A moment hierarchy for spins 3/2 on a hexagonal cupola

All 18 sites have spin s = 3/2. H = Σ J Sᵢ·Sⱼ over 30 bonds:
J = 1 on the path 1–2–…–12, the path 13–14–…–18, 1–12, 1–13, 2–13, 3–14, 4–14, 5–15, 6–15, 7–16, 8–16, 9–17, 10–17, 11–18, 12–18, 13–18
It has 6.9×10¹⁰ states and 12 site symmetries. Enclose its ground-state energy E₀.

Bounds are rounded outwards (lower ones down, upper ones up). Gaps and percentages come from the printed bounds.

Luttinger–Tisza. As a matrix, J + diag(μ) ⪰ 0 for μ = 2 on {1…12} and 3 on {13…18}. Then H + ½Σ μSᵢ² is a sum of squares, and E₀ ≥ −½Σ μ s(s+1) = −½(12×2×3.75 + 6×3×3.75) ≥ −78.750. With s² instead, unentangled states have ⟨H⟩ ≥ −47.250.

Or split H into solvable pieces and their symmetry images, and add up the minima. S(A) sums the spins on the sites A:
  0.5 S(1,2,13)² ≥ 0.5×(1/2)×(3/2) = 0.375; likewise S(3,4,14)², S(5,6,15)², S(7,8,16)², S(9,10,17)² and S(11,12,18)²
  0.5 S₁₃·S(14,18) ≥ −0.5×(3/2)×(3 + 1) = −3 [6 images]
  S₁·S₁₂ ≥ −(3/2)×(3/2 + 1) = −3.75; likewise S₂·S₃, S₄·S₅, S₆·S₇, S₈·S₉ and S₁₀·S₁₁
Pairs in several pieces get their full J: 2×0.5 = 1 on 13–14 (and pairs equivalent by symmetry). Subtract the squares' s(s+1) terms, 9×3.75 = 33.75. So E₀ ≥ 6×0.375 − 6×3 − 6×3.75 − 33.75 = −72. Luttinger–Tisza's optimum would make 0.5 S₁₃·S(14,18) ≈ −3.75, below its minimum.

Matrix-product states of spin 0 keeping 10, 30, 100 and 300 multiplets (20 s) certify E₀ ≤ −55.721, −57.579, −58.037 and −58.075. From below, minimize ⟨H⟩ over moments that obey ⟨O†O⟩ ≥ 0 for O in a growing span of operators, and two commutator conditions that any ground state meets. Quadratics are Sᵢ·Sⱼ, Sᵢ×Sⱼ and the symmetric traceless tensors SᵢᵃSⱼᵇ (also with i = j). Gaps are relative to the best trial energy, −58.075:
  the identity and the 18 spins, which is Luttinger–Tisza with the best μ (18 moments, <0.1 s): E₀ ≥ −78.750, gap 36%
  + quadratics on the 30 bonds (196 moments, 0.1 s): E₀ ≥ −60.635, gap 4.4%
  + quadratics on 72 pairs within distance 2 (621 moments, 0.8 s): E₀ ≥ −60.280, gap 3.8%
  + quadratics on all 153 pairs (1068 moments, 4 s): E₀ ≥ −59.990, gap 3.3%
  + ⟨[H, Sᵢ·Sⱼ×Sₖ]⟩ = 0 (1068 moments, 4 s): E₀ ≥ −59.956, gap 3.2%
  + ⟨[O†, [H, O]]⟩ ≥ 0 (1068 moments, 11 s): E₀ ≥ −59.680, gap 2.8%
  + Sᵢ(Sⱼ·Sₖ) and Sᵢ·Sⱼ×Sₖ on connected sites (3561 moments, 38 s): E₀ ≥ −58.603, gap 0.91%
So −3.2558 ≤ E₀/18 ≤ −3.2263. Entanglement gains at least −47.25 + 58.075 = 10.825, and the enclosure's width, 0.528, is 4.9% of that.

The quadratics gain 18.76 in reaching −59.990. That bound falls to −61.387 (7% of the gain lost) without Sᵢ·Sⱼ, falls to −70.982 (59% of the gain lost) without Sᵢ×Sⱼ and falls to −60.019 (under 1% of the gain lost) without the tensors.

Uncertified mean ⟨Sᵢ·Sⱼ⟩ in the last relaxation (trial state in brackets), for 90 of the 153 pairs:
  distance 1: −1.44 (−1.44) on 6 pairs like 1–2, −3.01 (−2.99) on 6 pairs like 1–12, −1.37 (−1.34) on 12 pairs like 1–13, −2.59 (−2.58) on 6 pairs like 13–14
  distance 2: 0.98 (0.98) on 12 pairs like 1–3, 0.91 (0.88) on 12 pairs like 1–14, 1.12 (1.10) on 12 pairs like 1–18
  distance 3: −1.62 (−1.63) on 6 pairs like 1–4
  distance 4: 1.47 (1.48) on 12 pairs like 1–5
  distance 5: 0.62 (0.65) on 6 pairs like 1–7
The pieces' gap of 24% arises as the trial state's unrounded correlations give 0.5 S(1,2,13)² ≈ 1.5 against 0.375, 0.5 S₁₃·S(14,18) ≈ −2.58 against −3 and S₁·S₁₂ ≈ −2.99 against −3.75.

With ⟨H⟩ at most the trial energy, quadratics and commutators certify that in any ground state ⟨Sᵢ·Sⱼ⟩, averaged over the 12 pairs like 1–13, is in [−1.94, −0.86], out of [−3.75, 2.25]. Likewise S(S+1) ≤ 10.6, so the total spin is at most 2.